Lowest energy at 5 flux quanta per cell in a hexagonal lattice with plane group p31m

A spinless charge in the infinite plane has H = (−i∇ − A)² + V, with

V = −0.1 C₁ + 0.05 C₂
C₁ = sin(2x − y) − sin(x − 2y) − sin(x + y)
C₂ = cos(3x − 2y) + cos(3x − y) + cos(2x − 3y) + cos(2x + y) + cos(x − 3y) + cos(x + 2y)

The coordinates are the phases bᵢ·r of the cell's reciprocal basis, so ∇² = ∂x² + ∂x∂y + ∂y², with energies in units of ħ²b₁²/2m. Reciprocal vectors G = (h, j) have integer entries, and |G|² = h² + hj + j². Lengths are in units of 1/b₁. The field B = curl A is uniform, and B times the cell's area is 2π × 5. Bound the bottom E₀ of the spectrum.

Bounds are rounded outwards (lower ones down, upper ones up) unless marked ≈, and the factors exp(−X/2) and √(1 − exp(−X)) below are rounded up. Percentages come from the printed numbers.

The cell's area is 4π²/√0.75, so B ≈ 0.689161, and without V the Landau levels are (2n + 1)B. Term by term V ≥ −(0.1×3 + 0.05×6) = −0.6, and subdividing the cell proves V ≥ v = −0.301. Hence E₀ ≥ B + v ≥ 0.3881. By the diamagnetic inequality, E₀ is also at least its value with no field, which plane waves put above −0.0061. To mix the two, let K = (−i∇ − A)² ≥ B and write H = 0.9K + (0.1K + V). The bracket is at least the bottom of −0.1∇² + V, which plane waves put above −0.0575. So E₀ ≥ 0.9B − 0.0575 ≥ 0.5627, better than either.

Let P project on the lowest Landau level. It turns a wave exp(iG·r) into exp(−X/2) times a unitary, with X = |G|²/2B. These are the waves of V and V²:

wave | G² | sum of coefficients' sizes ≤ | X | exp(−X/2) ≤
C₁ | 3 | 3 | 2.1766 | 0.337
C₂ | 7 | 6 | 5.0786 | 0.079
C₃ = cos x + cos y + cos(x − y) | 1 | 3 | 0.726 | 0.696
C₄ = cos(2x − y) + cos(x − 2y) + cos(x + y) | 3 | 3 | 2.18 | 0.337
C₅ = sin(3x − 2y) + sin(3x − y) − sin(2x − 3y) − sin(2x + y) − sin(x − 3y) − sin(x + 2y) | 7 | 6 | 5.08 | 0.079
C₆ = cos 3x + cos 3y + cos(3x − 3y) | 9 | 3 | 6.53 | 0.039
C₇ = cos(4x − 2y) + cos(2x − 4y) + cos(2x + 2y) | 12 | 3 | 8.71 | 0.013
C₈ = sin(4x − 3y) + sin(4x − y) − sin(3x − 4y) − sin(3x + y) − sin(x − 4y) − sin(x + 3y) | 13 | 6 | 9.43 | 0.009
C₉ = cos 4x + cos 4y + cos(4x − 4y) | 16 | 3 | 11.6 | 0.004
C₁₀ = sin(5x − 3y) + sin(5x − 2y) − sin(3x − 5y) − sin(3x + 2y) − sin(2x − 5y) − sin(2x + 3y) | 19 | 6 | 13.8 | 0.002
C₁₁ = cos(5x − 4y) + cos(5x − y) + cos(4x − 5y) + cos(4x + y) + cos(x − 5y) + cos(x + 4y) | 21 | 6 | 15.2 | 0.001
C₁₂ = cos 5x + cos 5y + cos(5x − 5y) | 25 | 3 | 18.1 | 0.001
C₁₃ = cos(6x − 3y) + cos(3x − 6y) + cos(3x + 3y) | 27 | 3 | 19.6 | 0.001
C₁₄ = cos(6x − 4y) + cos(6x − 2y) + cos(4x − 6y) + cos(4x + 2y) + cos(2x − 6y) + cos(2x + 4y) | 28 | 6 | 20.3 | 0.001

So ‖PVP‖ ≤ 0.3×0.337 + 0.3×0.079 = 0.1248. Each wave leaks out of the level with amplitude √(1 − exp(−X)), so the squared coupling to higher levels is at most (0.3×0.942 + 0.3×0.997)² ≤ 0.3384. It's also at most ‖PV²P‖, and
V² = 0.0225 + 0.0025 C₂ + 0.0025 C₃ − 0.0075 C₄ + 0.005 C₅ + 0.01 C₆ − 0.0025 C₇ + 0.005 C₈ + 0.0025 C₉ − 0.005 C₁₀ + 0.0025 C₁₁ + 0.0025 C₁₂ + 0.0025 C₁₃ + 0.00125 C₁₄
makes that at most 0.0225 + 0.015×0.079 + 0.0075×0.696 + 0.0225×0.337 + 0.03×0.079 + 0.03×0.039 + 0.0075×0.013 + 0.03×0.009 + 0.0075×0.004 + 0.03×0.002 + 0.015×0.001 + 0.0075×0.001 + 0.0075×0.001 + 0.0075×0.001 ≤ 0.0406. The two blocks of H are at least B − 0.1248 ≥ 0.56436 and 3B + v ≥ 1.76648. The 2×2 matrix with that diagonal and squared coupling 0.0406 gives E₀ ≥ 0.5314, which is no improvement. From above, the level's Gaussian state damps each wave by exp(−X). Centred at (0, 4/3)π, where C₁ ≈ 2.5981 and C₂ ≈ 0, it gives E₀ ≤ 0.6597.

The unitaries for (1, 0) and (0, 1) commute up to exp(±2πi × 1/5), so they reduce to 5×5 clock and shift matrices, times phases exp(iθ₁) and exp(iθ₂). Now let P keep N levels. At each θ, Ritz's method gives an upper bound. Any E < (2N + 1)B + v is a lower one if no eigenvalue falls below it on subtracting [PV²P − (PVP)²]/[(2N + 1)B + v − E] (Schur). The best state's energy is stationary in θ, so a grid of half-spacing δ misses it by at most ½Σ|V(G)|(|h| + |j|)²δ² ≈ 3.60δ², an allowance that the lower bounds include.

N | (2N + 1)B + v | E₀ ≥ | E₀ ≤ | width/(B − E₀) | allowance for θ | time
1 | 1.77 | 0.6186 | 0.6351 | 28% | 0.00049 | 2.0 s
2 | 3.14 | 0.6269 | 0.6342 | 12% | 0.00049 | 2.4 s
4 | 5.90 | 0.6293 | 0.6314 | 3.6% | 0.00049 | 2.2 s
8 | 11.41 | 0.62980 | 0.63038 | 0.99% | 0.00049 | 6.8 s

So 0.62980 ≤ E₀ ≤ 0.63038, and the lattice lowers the energy by between 0.05878 and 0.05937. The table's percentages take B − E₀ as 0.05878. The lowest level's upper bound alone finds 92% of the proved 0.05878. At other fields:

flux quanta | B | E₀ | B − E₀
0 | 0 | [−0.0061, −0.0060] | [0.0060, 0.0061]
3 | 0.413497 | [0.3665, 0.3668] | [0.0466, 0.0470]
5 | 0.689161 | [0.62980, 0.63038] | [0.05878, 0.05937]
10 | 1.37832 | [1.2689, 1.2691] | [0.1092, 0.1095]